A particle in a convex hexagon

The vertices are A(0, 0), B(6, 0), C(6, 5), D(4, 5), E(1, 3) and F(0, 1). Bound the lowest eigenvalue λ of the continuum −∇² with hard walls.

Bounds are rounded outwards (lower ones down, upper ones up), and mean energies are rounded up. Gaps and errors come from the printed bounds.

Each side has a linear function d that vanishes on it, and a point's distance from it is d/|∇d|.

side | function | length | value at (3, 2) | length/distance
AB | d₁ = y | 6 | 2 | 3
BC | d₂ = 6 − x | 5 | 3 | 5/3
CD | d₃ = 5 − y | 2 | 3 | 2/3
DE | d₄ = 2x + 7 − 3y | √13 | 7 | 13/7
EF | d₅ = 2x + 1 − y | √5 | 5 | 1
FA | d₆ = x | 1 | 3 | 1/3

The area is S = 24, the perimeter P = 19.842, and the last column adds up to Q = 8.5238. As 3d₁ + 2d₂ + d₄ = 19, the inradius is R ≤ 19/(3 + 2 + √13) ≤ 2.208. With j = 2.4048255… the first zero of J₀, the classical inequalities for convex regions give:

name | inequality | bound
Hersch | λ ≥ (π/2R)² | 0.5061
Makai | λ ≥ (πP/4S)² | 0.4216
Faber–Krahn | λ ≥ πj²/S | 0.7570
Pólya–Szegő | λ ≤ j²Q/2S | 1.027
Pólya | λ ≤ (πP/2S)² | 1.687

Next, |∇ψ|² = (∂yψ)² + (∂xψ)². The longest chords in these directions are 5×(0, 1) (between D and (4, 0)) and 6×(1, 0) (between F and (6, 1)). On a chord t×v, the squared derivative along v costs at least π²/t², so λ ≥ π²(1/25 + 1/36) ≥ 0.6689.

Barta's bound is the infimum of −∇²φ/φ for a positive φ. With φ = d₁ d₂ d₃^0.3 d₄^0.7 d₅^0.3 d₆^0.6 that ratio is

0.21/d₃² + 2.73/d₄² + 1.05/d₅² + 0.24/d₆² + 0.6/(d₁d₃) + 4.2/(d₁d₄) + 0.6/(d₁d₅) + 2.8/(d₂d₄) + 1.2/(d₂d₅) + 1.2/(d₂d₆) − 1.26/(d₃d₄) − 0.18/(d₃d₅) − 2.94/(d₄d₅) − 1.68/(d₄d₆) − 0.72/(d₅d₆).

Exact Bernstein coefficients on 17 triangles show it to be at least 0.657. At (3.3, 2.3), where d = (2.3, 2.7, 2.7, 6.7, 5.3, 3.3), it is 0.6586. This bound is below Faber–Krahn's.

Crouzeix–Raviart elements prove λ₂ ≥ 1.82, so Temple's bound is mean − variance/(1.82 − mean). The trial states are d₁d₂d₃d₄d₅d₆ times a polynomial. The mean energy and variance below belong to the polynomial that is best for Temple, and Rayleigh's upper bound has its own.

degree | terms | mean | variance | Temple | Rayleigh | gap/Rayleigh | time
0 | 1 | 1.282 | 1.19 | no bound | 1.282 | – | 7 ms
1 | 3 | 1.023 | 0.3935 | 0.529 | 1.004 | 47% | 9 ms
2 | 6 | 1.0138 | 0.2541 | 0.6986 | 0.9304 | 25% | 10 ms
4 | 15 | 0.98963 | 0.21352 | 0.7324 | 0.8934 | 18% | 20 ms
6 | 28 | 0.9648 | 0.1613 | 0.7761 | 0.8853 | 12% | 30 ms
8 | 45 | 0.9524 | 0.13215 | 0.8000 | 0.8831 | 9.4% | 50 ms

Lehmann–Goerisch with 681 quintic finite-element functions gives 0.8816271 ≤ λ ≤ 0.8816274. Measured from the latter, Temple's error at degree 8 is about 55 times Rayleigh's. At F, with 153.4°, ψ grows as r^1.17, but these polynomials as r².